Pairing of 21 active electrons in levels of a periodic 4×6 tight-binding lattice: quasi-spin bounds

Above two frozen levels, the model keeps four levels at ε = 0, 1, 2, 3 (in model units), with room for 2, 6, 2, 6 time-reversed pairs. Of the 21 electrons, one in level 4 stays unpaired (seniority 1), and its fixed energy 3 is left out. With p_j pairs in level j, and S₊ = Σ S_j₊ creating a pair in any state,
H = 2 p₂ + 4 p₃ + 6 p₄ − G S₊S₋, G = 0.5.
Bound the lowest energy E in this sector.

Bounds are rounded outwards (lower ones down, upper ones up), and the terms that go into them to the safe side. Gaps come from the printed numbers, unless stated otherwise.

Blocking leaves Ω = 2, 6, 2, 5 places for 10 pairs. The levels are quasi-spins 1, 3, 1, 5/2, with S_j₊S_j₋ = p_j(Ω_j − p_j + 1). The Fermi sea p = (2, 6, 2, 0) gives E ≤ 20 − 0.5·(2·1 + 6·1 + 2·1) = 15. The total quasi-spin is ≤ 15/2, so its Casimir gives S₊S₋ ≤ 10·6 = 60 and E ≥ 20 − 0.5·60 = −10. The state φ that attains 60 fills each level to 2/3, and has energy (2/3)·50 − 30 ≤ 3.34.

Schur complement. The state φ draws 10 of 15 places without replacement, so its energy variance is (10·5/14)·[236/15 − (50/15)²] ≤ 16.508. Orthogonal to φ the quasi-spin is ≤ 13/2, so S₊S₋ ≤ 9·5 and H ≥ 20 − 0.5·45 = −2.5. With φ's energy rounded down, the lower root of (3.333 − E)(−2.5 − E) = 16.508 gives E ≥ −4.59.

Cauchy–Schwarz. Here the hole ordering S₊S₋ = S₋S₊ + 5 does better. With weights w = 0.13, 0.35, 0.17, 0.35 of sum 1, S₋S₊ ≤ Σ S_j₋S_j₊/w_j, so H ≥ Σ f_j(p_j) − 2.5 with convex f_j:
f₁ = −(0.5/0.13)(p + 1)(2 − p), increments 0, 7.69
f₂ = 2 p − (0.5/0.35)(p + 1)(6 − p), increments −3.71, −0.86, 2.00, 4.86, 7.71, 10.57
f₃ = 4 p − (0.5/0.17)(p + 1)(2 − p), increments 4.00, 9.88
f₄ = 6 p − (0.5/0.35)(p + 1)(5 − p), increments 1.71, 4.57, 7.43, 10.29, 13.14
The 10 smallest increments end at 7.69 (next: 7.71) and give p = (2, 4, 1, 3), so E ≥ 0 − 6.286 − 1.883 + 6.571 − 2.5 ≥ −4.10.

Two-level pieces. Write H as a sum of three pieces, each with one step of the spectrum and a share of G, so that E is at least the sum of their minima. With q pairs above level k, a piece is tridiagonal in q, for two quasi-spins that Perron–Frobenius makes maximal.
k | piece | quasi-spins | q | lowest ≥
1 | 2 q − 0.07 S₊S₋ | 1, 13/2 | 8 to 10 | 12.309
2 | 2 q − 0.215 S₊S₋ | 4, 7/2 | 2 to 7 | −4.673
3 | 2 q − 0.215 S₊S₋ | 5, 5/2 | 0 to 5 | −7.283
Piece 1 has diagonal (12.5, 14.71, 17.2) and off-diagonal −0.07·(√90, √80). Shifted by −12.309, its pivots are 0.191, 0.0921, 0.63 > 0.
Piece 2 has diagonal (−0.3, −0.235, 0.69, 2.475, 5.12, 8.625) and off-diagonal −0.215·(√120, √224, √270, √240, √140). Shifted by 4.673, its pivots are 4.37, 3.17, 2.10, 1.19, 0.500, 0.37 > 0.
Piece 3 has diagonal (−2.15, −2.945, −2.88, −1.955, −0.17, 2.475) and off-diagonal −0.215·(√50, 12, √216, √224, √150). Shifted by 7.283, its pivots are 5.13, 3.89, 2.69, 1.62, 0.711, 0.0084 > 0.
Summing all three, E ≥ 0.35.

Barta. No off-diagonal element of H is positive, so E is at least the least local energy Hψ/ψ of any ψ > 0. With the amplitude Π x_j^p_j on each placement of the 10 pairs, Hψ/ψ = Σ 2ε_j p_j − G[10 + (Σ p_j/x_j)(Σ (Ω_j − p_j) x_j)]. For x = 1, 0.813, 0.654, 0.47, the five lowest of the 36 fillings p and the highest are
(2, 6, 2, 0): 20 − 0.5·(10 + 12.439·2.35) ≥ 0.38
(0, 5, 0, 5): 40 − 0.5·(10 + 16.789·4.121) ≥ 0.40
(2, 3, 0, 5): 36 − 0.5·(10 + 16.329·3.747) ≥ 0.40
(0, 3, 2, 5): 44 − 0.5·(10 + 17.3865·4.439) ≥ 0.41
(1, 4, 0, 5): 38 − 0.5·(10 + 16.559·3.934) ≥ 0.42
(0, 6, 2, 2): 32 − 0.5·(10 + 14.694·3.41) ≥ 1.94
So E ≥ 0.38.

The projected BCS state (S₁₊ + 0.79 S₂₊ + 0.61 S₃₊ + 0.45 S₄₊)¹⁰|blocked⟩/10! has a squared norm of about 1.09, the t¹⁰ coefficient of (1 + t)² (1 + 0.6241 t)⁶ (1 + 0.3721 t)² (1 + 0.2025 t)⁵. It has ⟨p⟩ ≈ 1.68, 4.58, 1.30, 2.44 and, from unrounded values, Σ 2ε_j⟨p_j⟩ ≤ 29.0008 and ⟨S₊S₋⟩ ≥ 55.69033, so E ≤ 29.0008 − 0.5·55.69033 ≤ 1.1557. Barta's least and greatest local energies Hψ/ψ for a converged ψ > 0 (36 components, 10 ms) give 1.1526 ≤ E ≤ 1.1527, with ⟨p⟩ ≈ 1.68, 4.58, 1.29, 2.45. That upper bound is a gain of 13.8473 on the sea, of which this projected state misses 0.022%.

The column G = 0.5 gives the gap from each lower bound above to 1.1527, as a share of that gain. The other two use their own gains, and retuned, unrounded bounds.
method | G = 0.125 | G = 0.5 | G = 2 | time
Casimir | 1318% | 81% | 15% | <1 ms
Schur | 1186% | 41% | 0.44% | <1 ms
Cauchy–Schwarz | 25% | 38% | 27% | 40 ms
two-level pieces | 115% | 5.8% | 0.29% | 20 ms
Barta | 168% | 5.6% | 0.22% | 20 ms